Raising a lower bound with cutting planes, one fixed square at a time: 2 electrons in 2 orbitals of 1,1-difluoroethane with its C2–F3 and C2–F4 bonds stretched to 2.10 Å

1,1-difluoroethane (C₂H₄F₂, SMILES CC(F)F, with its heavy atoms numbered from the left), with its C2–F3 and C2–F4 bonds stretched from 1.36 to 2.10 Å. We keep 2 electrons in 2 localized RHF/cc-pVDZ orbitals, and freeze the other 32. Filled in the mean field: 1 = σ(C2–F3). Empty: 2 = p(C2).

Let a_p and b_p remove an up and a down electron from orbital p, and E_pq = a_p†a_q + b_p†b_q. Then H = Σ h_pq E_pq + ½ Σ (pq|rs) (E_pq E_rs − δ_qr E_ps) is defined by these rounded integrals, with h_pq = h_qp and (pq|rs) = (qp|rs) = (rs|pq). Any others are set to zero. That can drop small repulsion integrals, apart from their mean field, which we add to h. With that and the rounding, this H is only a model of the active space. Energies are in millihartree.
h11 = −1204, h22 = −611, h12 = −85
(11|11) = 646, (11|22) = 378, (22|22) = 524
(12|12) = 72
(11|12) = 85, (22|12) = −56

E₀ is the lowest energy of this finite-basis H for 2 electrons with total spin 0. ⟨H⟩ is linear in the moments γ_pq = ⟨E_pq⟩ and Γ(pq|rs) = ⟨E_pq E_rs⟩ − δ_qr γ_ps, the spin-free one- and two-electron reduced density matrices (RDMs). As H is real, we can take the state to be real, with γ_pq = γ_qp and Γ(pq|rs) = Γ(rs|pq) = Γ(qp|sr). Minimizing ⟨H⟩ over all values of the moments that meet a chosen set of necessary conditions is a semidefinite program, and gives a lower bound (the variational 2-RDM method, or bootstrap).

Our operators are the excitations E_pq, the triplet excitations M_pq = √6 b_p†a_q, the singlet pairs S_pq = b_q a_p + b_p a_q, the triplet pairs T_pq = √6 a_q a_p, the hole pairs S† and T†, and c_p = √2 a_p and c†. The square roots only clear fractions. Averaging a state over all directions of its spin leaves γ and Γ unchanged, so we always do so, for trial states too. Then γ and Γ determine the averages of our operators' products. Normal ordering gives
⟨E_pq†E_rs⟩ = δ_pr γ_qs + Γ(qp|rs)
⟨M_pq†M_rs⟩ = 3δ_pr γ_qs − Γ(qp|rs) − 2Γ(qs|rp)
⟨S_pq†S_rs⟩ = Γ(pr|qs) + Γ(ps|qr)

The N-representability conditions that we impose are:
- Sum rules, two for the number of electrons and one for the total spin: R = Σ γ_pp − 2, R_pq = Σ_r Γ(pq|rr) − γ_pq and V_pq = Σ_r Γ(pr|rq) − γ_pq are zero.
- Box bounds: 0 ≤ γ_pp ≤ 2, 0 ≤ Γ(pp|qq) ≤ 4, and any other γ is within ±1 and Γ within ±2.
- ⟨A†A⟩ ≥ 0 for each single operator A above.
- The square O†O has ⟨O†O⟩ ≥ 0 for every real combination O of the operators in a chosen basis, so that their moment matrix ⟨A†B⟩ is positive semidefinite. It has a block for each type of operator, and the constant 1 counts as type E. Complete blocks give the P (S, T), Q (S†, T†) and G (E, M) conditions. With only two electrons, P alone would already be exact.

This H is small enough to diagonalize, so we do that first. To make a trial state, we take the main kets of the exact lowest state, and optimize and round their amplitudes. This trial state, which we don't normalize, gives an upper bound. In its kets, pq creates the singlet pair a_p†b_q† + a_q†b_p†, and pp creates a_p†b_p†.
ψ = 200|11⟩ − 15|22⟩ − 5|12⟩
Its energy is U ≈ −1767.340, and its correlation energy, counted from its first ket, is 5.3. The orbitals hold 1.99 and 0.01 electrons. By the gap we mean U minus the lower bound, and by a gain or loss a rise or fall of the lower bound. We also solve with complete blocks beforehand, and use that bound and E₀ to judge our progress and decide when to stop.

We start with an empty basis. The bound is then −2470.

Instead of enlarging the basis, we now add cutting planes: single conditions ⟨O†O⟩ ≥ 0, in which O has up to 4 terms with fixed coefficients. The problem is then a linear program. The most violated cut on a few operators is the lowest eigenvector of their moment matrix at the minimizer. We also try 1 − θ times that matrix plus θ times the trial state's, which favours an O that nearly annihilates ψ. The eigenvectors are scaled and rounded to integers.

If the square averages to −v at the minimizer and to s in ψ, then moving the minimizer a fraction v/(v + s) of the way to ψ satisfies the cut. So its gain has the ceiling gap × v/(v + s). At each step we search all the operators, in the basis or not, for small sets that give a violated cut, and shortlist up to ten by cheap estimates that use ψ. We make their cuts for θ = 0, 0.5, 0.8 and 0.95, and discard any that the minimizer satisfies. We try the rest by solving again, and keep the best. Those that we show or work through are picked afterwards: the winner, and a random sample that favours cuts from the same set. Choices are made before rounding, and ties or very near ties are broken arbitrarily. Gains, losses and computed bounds follow from the rounded gaps, so a very small gain or loss shows as zero. Moments, matrix entries, weights and other diagnostics are each rounded from unrounded values, so they can disagree in the last digits, or show as zero when small. Numbers are computed in floating point unless they are called proved. Proved bounds are rounded outwards, and the windows between them come from the printed numbers, as do percentages. By the minimizer we mean the optimal moments, taken near their analytic centre if they aren't unique.

The dual solution is a certificate: it writes ⟨H⟩ as the bound plus nonnegative terms, such as weighted squares. A term's slack is its value in ψ, so the slacks add up to the gap and show where the bound, or ψ, falls short. In a tight certificate, an operator's square can therefore have a large weight only if the operator nearly annihilates ψ. A certificate's split into squares isn't unique, so squares that we quote in different places can come from different splits.

Step 1. The gap is 703. We try 8 cuts, and show 5.
The minimizer has Γ(12|22) = 2 (0.00 in ψ; coefficient −112 in ⟨H⟩, counting every term with this moment) and Γ(12|12) = −2 (−0.15 in ψ; coefficient 72 in ⟨H⟩). For A = E12, B = E21 and C = E22,
⟨A†A⟩ = γ22 + Γ(12|21) = 0
⟨A†B⟩ = Γ(12|12) = −2, ⟨B†B⟩ = γ11 + Γ(12|21) = 2
⟨A†C⟩ = Γ(12|22) = 2, ⟨B†C⟩ = γ12 + Γ(12|22) = 2.54, ⟨C†C⟩ = γ22 + Γ(22|22) = 0
In ψ, these entries are 0.01; −0.15, 1.99; 0.00, −0.04, 0.02.
θ | O | ⟨O†O⟩ | in ψ | ceiling | gain
0 | A + B − C | −11 | 1.8 | 604 | 382
0.5 | 2A − 2C + B | −32 | 1.7 | 668 | 534
0.95 | 5A − 4C + B | −118 | 1.4 | 695 | 623
0.95 | E12 − E22 | −4.0 | 0.03 | 698 | 538
0.8 | M11 − M12 | −12 | <0.1 | 703 | 564
We keep the square of 5 E12 − 4 E22 + E21. Since E12 puts an electron into the nearly full σ(C2–F3), it nearly annihilates ψ, and its square averages to only 0.014 there.

Step 2. The gap is 79.9. We try 19 cuts, and show 7.
The minimizer has Γ(12|12) = −2 (−0.15 in ψ; coefficient 72 in ⟨H⟩) and Γ(11|12) = −0.79 (−0.05 in ψ; coefficient 170 in ⟨H⟩). For A = E12, B = E11 and C = E21,
⟨A†A⟩ = γ22 + Γ(12|21) = 0
⟨A†B⟩ = γ12 + Γ(11|12) = −1.79, ⟨B†B⟩ = γ11 + Γ(11|11) = 4
⟨A†C⟩ = Γ(12|12) = −2, ⟨B†C⟩ = Γ(11|12) = −0.79, ⟨C†C⟩ = γ11 + Γ(12|21) = 2
In ψ, these entries are 0.014; −0.096, 3.97; −0.15, −0.05, 1.99.
θ | O | ⟨O†O⟩ | in ψ | ceiling | gain
0 | 2A + B + C | −11 | 4.9 | 55 | 45.9
0.5 | 4A + 2C + B | −37 | 8.8 | 65 | 35.2
0.8 | 7A + 2C + B | −72 | 6.9 | 73 | 14.2
0.95 | 15A + 2C + B | −165 | 3.0 | 78 | 3.8
0.5 | 2 E12 + E21 + 1 | −11 | 2.2 | 67 | 25.0
0.5 | 2 M12 + M11 − M21 | −25 | 4.1 | 69 | 25.2
0.95 | 7 M12 − M21 | −78 | 1.3 | 79 | 24.6
We keep the square of 2 E12 + E11 + E21.

Step 3. The gap is 34.0. We try 13 cuts, and show 7.
Terms with most slack, taking at most one from each block: the square of E12 + 0.5 E11 + 0.5 E21 with weight 17 has 21; the square of E12 − 0.8 E22 + 0.2 E21 with weight 134 has 8.
The minimizer has Γ(12|12) = −2 (−0.15 in ψ; coefficient 72 in ⟨H⟩). For A = E12 and B = E21,
⟨A†A⟩ = γ22 + Γ(12|21) = 0
⟨A†B⟩ = Γ(12|12) = −2, ⟨B†B⟩ = γ11 + Γ(12|21) = 2
In ψ, these entries are 0.014; −0.15, 1.99.
θ | O | ⟨O†O⟩ | in ψ | ceiling | gain
0 | 2A + B | −6.0 | 1.4 | 27.6 | 2.3
0.8 | 4A + B | −14 | 1.0 | 32 | 2.6
0.95 | 7A + B | −26 | 0.6 | 33 | 2.8
0.5 | 2 M12 − M21 | −18 | 4.3 | 27.4 | 2.3
0 | M12 − M22 | −2.2 | 0.06 | 33 | 2.2
0.8 | 4 S22 + S11 | −28 | 1.9 | 32 | 2.6
0.95 | 7 S11† + S22† | −52 | 0.9 | 33 | 2.8
We keep the square of 7 E12 + E21. To see why E12 and E21 go together, note that E12|22⟩ = E21|11⟩. These kets have amplitudes −15 and 200 in ψ, so they cancel in E12 + 0.075 E21. Its square averages to 0.0025 in ψ, against 0.014 for E12 alone.

Step 4. The gap is 31.2. We try 12 cuts, and show 5.
The minimizer has Γ(11|12) = −0.58 (−0.05 in ψ; coefficient 170 in ⟨H⟩). For A = M11 and B = M12,
⟨A†A⟩ = 3γ11 − 3Γ(11|11) = 0
⟨A†B⟩ = 3γ12 − 3Γ(11|12) = 0.28, ⟨B†B⟩ = 3γ22 − 2Γ(11|22) − Γ(12|21) = 0
In ψ, these entries are 0.004; 0.0112, 0.0335.
θ | O | ⟨O†O⟩ | in ψ | ceiling | gain
0 | A − B | −0.56 | 0.015 | 30 | 1.3
0.95 | 2A − B | −1.1 | <0.01 | 31 | 0.8
0.5 | 3 M11 − 3 M22 − M21 | −15 | 4.3 | 24.2 | 1.0
0 | S12 − S22 | −0.37 | 0.010 | 30 | 1.3
0.95 | 2 S12† + S11† | −0.74 | 0.002 | 31 | 0.8
We keep the square of M11 − M12. Since M12 puts an electron into the nearly full σ(C2–F3), it nearly annihilates ψ, and its square averages to only 0.034 there.

Step 5. The gap is 29.92. We try 18 cuts, and show 8.
The minimizer has Γ(12|12) = −0.85 (−0.15 in ψ; coefficient 72 in ⟨H⟩). For A = M12 and B = M21,
⟨A†A⟩ = 3γ22 − 2Γ(11|22) − Γ(12|21) = 0
⟨A†B⟩ = −3Γ(12|12) = 2.54, ⟨B†B⟩ = 3γ11 − 2Γ(11|22) − Γ(12|21) = 5.40
In ψ, these entries are 0.034; 0.45, 5.96.
θ | O | ⟨O†O⟩ | in ψ | ceiling | gain
0 | 2A − B | −4.8 | 4.3 | 15.8 | 13.16
0.5 | 4A − B | −15 | 2.9 | 25.1 | 21.31
0.8 | 6A − B | −25 | 1.8 | 27.9 | 24.15
0.95 | 10A − B | −45 | 0.4 | 30 | 28.06
0.8 | 12 E12 + 2 E21 + 1 | −11 | 2.5 | 24.4 | 1.19
0.5 | 7 E12 + 2 E21 + E11 | −12 | 6.9 | 19.0 | 8.17
0 | 2 S22 + S11 | −3.2 | 2.9 | 15.7 | 13.16
0.5 | 4 S11† + S22† | −10 | 1.9 | 25.1 | 21.31
We keep the square of 10 M12 − M21. Note that M12|22⟩ = −M21|11⟩. These kets have amplitudes −15 and 200 in ψ, so they cancel in M12 − 0.075 M21. Its square averages to 0 in ψ, against 0.034 for M12 alone.

Step 6. The gap is 1.860. We try 20 cuts, and show 8.
The minimizer has Γ(11|12) = −0.19 (−0.05 in ψ; coefficient 170 in ⟨H⟩). For A = S12, B = S22 and C = S11,
⟨A†A⟩ = Γ(11|22) + Γ(12|21) = 0
⟨A†B⟩ = 2Γ(12|22) = 0, ⟨B†B⟩ = 2Γ(22|22) = 0
⟨A†C⟩ = 2Γ(11|12) = −0.378, ⟨B†C⟩ = 2Γ(12|12) = −0.20, ⟨C†C⟩ = 2Γ(11|11) = 4
In ψ, these entries are 0.0025; 0.00745, 0.0223; −0.099, −0.298, 3.97.
θ | O | ⟨O†O⟩ | in ψ | ceiling | gain
0 | 7A + 4B + C | −2.9 | 1.1 | 1.35 | 0.000
0.5 | 9A + 6B + C | −5.2 | 0.42 | 1.72 | 0.000
0.8 | 10A + 8B + C | −6.8 | 0.09 | 1.84 | 0.000
0.95 | 11A + 9B + C | −7.9 | 0.01 | 1.86 | 0.000
0.5 | 14 E12 + E21 | −0.80 | 0.49 | 1.15 | 0.490
0.95 | 16 M11 − 16 M22 − M21 | −30 | 0.2 | 1.85 | 0.000
0.95 | 14 M12 − M21 | −2.4 | 0.01 | 1.85 | 0.490
0.8 | 14 S11† + S22† | −1.6 | 0.01 | 1.85 | 0.490
We keep the square of 14 E12 + E21.

Step 7. The gap is 1.370. We try 16 cuts, and show 8.
Terms with most slack: the square of M11 − M12 with weight 47 has 0.70; the square of M12 − 0.1 M21 with weight 91 has 0.34.
The minimizer has Γ(12|12) = −0.170 (−0.149 in ψ; coefficient 72 in ⟨H⟩). For A = S22 and B = S11,
⟨A†A⟩ = 2Γ(22|22) = 0.02837
⟨A†B⟩ = 2Γ(12|12) = −0.34043, ⟨B†B⟩ = 2Γ(11|11) = 3.9716
In ψ, these entries are 0.022346; −0.29795, 3.9727.
θ | O | ⟨O†O⟩ | in ψ | ceiling | gain
0 | 12A + B | −0.11 | 0.040 | 1.00 | 0.081
0.5 | 25A + 2B | −0.43 | 0.062 | 1.20 | 0.059
0.8 | 13A + B | −0.085 | 0.0025 | 1.33 | 0.038
0.95 | 40A + 3B | −0.57 | 0 | 1.37 | 0.025
0.8 | 3 M11 − M12 | −0.085 | 0 | 1.37 | 0.030
0.95 | 16 M11 − 16 M22 − M21 | −33 | 0.2 | 1.36 | 0.000
0.95 | 3 S12 − S22 | −0.057 | 0 | 1.37 | 0.030
0.5 | 3 S12† + S11† | −0.057 | 0 | 1.37 | 0.030
We keep the square of 12 S22 + S11. Note that S22|22⟩ = S11|11⟩. These kets have amplitudes −15 and 200 in ψ, so they cancel in S22 + 0.075 S11. Its square averages to 0 in ψ, against 0.022 for S22 alone.

Step 8. The gap is 1.289. We try 13 cuts, and show 5.
The minimizer has Γ(11|12) = −0.20 (−0.05 in ψ; coefficient 170 in ⟨H⟩). For A = M11 and B = M12,
⟨A†A⟩ = 3γ11 − 3Γ(11|11) = 0
⟨A†B⟩ = 3γ12 − 3Γ(11|12) = 0.025, ⟨B†B⟩ = 3γ22 − 2Γ(11|22) − Γ(12|21) = 0.050
In ψ, these entries are 0.00372; 0.01117, 0.0335.
θ | O | ⟨O†O⟩ | in ψ | ceiling | gain
0 | 2A − B | −0.050 | 0.0037 | 1.20 | 0.766
0.5 | 3A − B | −0.10 | 0 | 1.29 | 0.732
0.5 | 7 M11 − 7 M22 − M21 | −11 | 2.5 | 1.05 | 0.000
0 | 11 M12 − M21 | −0.050 | 0.18 | 0.280 | 0.052
0.5 | 3 S12† + S11† | −0.066 | 0 | 1.29 | 0.732
We keep the square of 2 M11 − M12.

Step 9. The gap is 0.523. We try 19 cuts, and show 7.
Terms with most slack: the square of M11 − M12 with weight 14 has 0.21; the square of E12 + 0.07 E21 with weight 81 has 0.20; the square of M11 − 0.5 M12 with weight 66 has 0.06.
The minimizer has γ22 = 0.002 (0.012 in ψ). For A = M12 and B = M21,
⟨A†A⟩ = 3γ22 − 2Γ(11|22) − Γ(12|21) = 0.00444
⟨A†B⟩ = −3Γ(12|12) = 0.276, ⟨B†B⟩ = 3γ11 − 2Γ(11|22) − Γ(12|21) = 5.99
In ψ, these entries are 0.03352; 0.44693, 5.959.
θ | O | ⟨O†O⟩ | in ψ | ceiling | gain
0 | 19A − B | −2.9 | 1.1 | 0.38 | 0.173
0.5 | 15A − B | −1.3 | 0.09 | 0.49 | 0.228
0.8 | 14A − B | −0.87 | 0.015 | 0.51 | 0.247
0.95 | 27A − 2B | −2.6 | <0.01 | 0.52 | 0.261
0 | 20 E12 + E21 | −0.50 | 1.5 | 0.131 | 0.083
0.95 | 27 S22 + 2 S11 | −1.8 | <0.01 | 0.52 | 0.261
0.5 | 15 S11† + S22† | −0.87 | 0.062 | 0.49 | 0.228
We keep the square of 27 M12 − 2 M21.

Step 10. The gap is 0.262. We try 15 cuts, and show 5.
Terms with most slack: the square of M11 − 0.5 M12 with weight 94 has 0.09; the square of M11 with weight 8.1 has 0.030.
The minimizer has Γ(11|12) = −0.19 (−0.05 in ψ; coefficient 170 in ⟨H⟩). For A = M11 and B = M12,
⟨A†A⟩ = 3γ11 − 3Γ(11|11) = 0
⟨A†B⟩ = 3γ12 − 3Γ(11|12) = 0.0092, ⟨B†B⟩ = 3γ22 − 2Γ(11|22) − Γ(12|21) = 0.037
In ψ, these entries are 0.00372; 0.01117, 0.0335.
θ | O | ⟨O†O⟩ | in ψ | ceiling | gain
0 | 4A − B | −0.037 | 0.0037 | 0.238 | 0.185
0.8 | 3A − B | −0.018 | 0 | 0.262 | 0.246
0.95 | 16 M11 − 16 M22 − M21 | −30 | 0.2 | 0.260 | 0.000
0.95 | 3 M22 + M12 | −0.018 | 0 | 0.262 | 0.246
0.8 | 3 S12 − S22 | −0.012 | 0 | 0.262 | 0.246
We keep the square of 3 M11 − M12.

With 10 cuts, the bound is −1767.356 and the gap is 0.016. We stop here, because the gap meets our target of 0.053. We did try 21 more cuts, which would have gained up to 0.013, but we leave them out. These are the cuts' weights in the final certificate, and what each is now worth:
step | gain when added | weight now | loss if removed now
1 | 623 | 0 | 0.000
2 | 45.9 | 0 | 0.000
3 | 2.8 | 0 | 0.000
4 | 1.3 | 0 | 0.000
5 | 28.06 | 0 | 0.000
6 | 0.490 | 0 | 0.000
7 | 0.081 | 0.049 | 0.004
8 | 0.766 | 3.4 | 0.042
9 | 0.261 | 0.21 | 0.507
10 | 0.246 | 13 | 0.246
Putting the cuts' terms into the basis instead (9 more operators), so that the solver can choose the coefficients, leaves a gap of 0.002.

For comparison, we can always take the most violated cut that we find, with θ = 0. To offset the factors √6, we divide the violations in blocks M, T and T† by 3 before comparing them. That gives these cuts and gaps: S12 − S22 → 138.7; 2 S22 + S11 → 30.7; 4 S22 + S11 → 12.66; 7 S22 + S11 → 4.95; 12 S22 + S11 → 1.555; 8 S22 − 7 S12 + S11 → 1.555; 6 E12 + 2 E11 + E21 → 1.555; 6 S12 + 3 S22 + S11 → 1.555; 16 E12 + 2 E21 + E11 → 1.352; 2 S12 − S22 → 0.660. After as many cuts, the search above had 0.016.

Completing every block, which gives all of P, Q and G, would leave a gap of 0.002. Adding the T1 and T2 conditions as well, ⟨O†O + OO†⟩ ≥ 0 for every cubic O, would leave 0.002.

For a proof in whole numbers, we take the conditions that we chose, and leave out operators or split blocks wherever that loses little. We then search for whole numbers near their sum-of-squares certificate for 400⟨H⟩, by lattice reduction and simulated annealing, having found nothing good enough for 20⟨H⟩, 40⟨H⟩ or 100⟨H⟩.

Single squares, with |O|² = O†O: 1531|2 M11 − M12|² + 5246|3 M11 − M12|² + 84|27 M12 − 2 M21|² + 33|12 S22 + S11|²
Sum rules: −353369 R + 191999 R11 − 44800 R12 + 95174 R22 + 97149 V11
Subtract the averages of all these from 400⟨H⟩. For example, these coefficients of 400⟨H⟩ split as follows:
γ11: −481600 = 161022 (single squares) − 642517 (sum rules) − 105 (remainder)
γ12: −68000 = −112800 (single squares) + 44800 (sum rules)
γ22: −244400 = 204039 (single squares) − 448543 (sum rules) + 104 (remainder)
Γ(11|11): 129200 = −159948 (single squares) + 289148 (sum rules)
Γ(11|12): 68000 = 112800 (single squares) − 44800 (sum rules)
Γ(11|22): 151200 = −136698 (single squares) + 287173 (sum rules) + 725 (remainder)
Γ(12|12): 28800 = 28800 (single squares)
Γ(12|21): 28800 = −68349 (single squares) + 97149 (sum rules)
Γ(12|22): −44800 = −44800 (sum rules)
Γ(22|22): 104800 = 9504 (single squares) + 95174 (sum rules) + 122 (remainder)
The remainder is −706738 − 105γ11 + 104γ22 + 725Γ(11|22) + 122Γ(22|22), which by the box bounds is at least −706948.
So E₀ ≥ −706948/400. The computed bound was −1767.356, so this shorter proof gives up 0.014.

With the trial state, we have proved −1767.370 ≤ E₀ ≤ −1767.339, a window of 0.031, or 0.58% of ψ's correlation energy. Our earlier diagonalization gave E₀ ≈ −1767.341, so the lower bound is off by 0.029 and the upper by 0.002.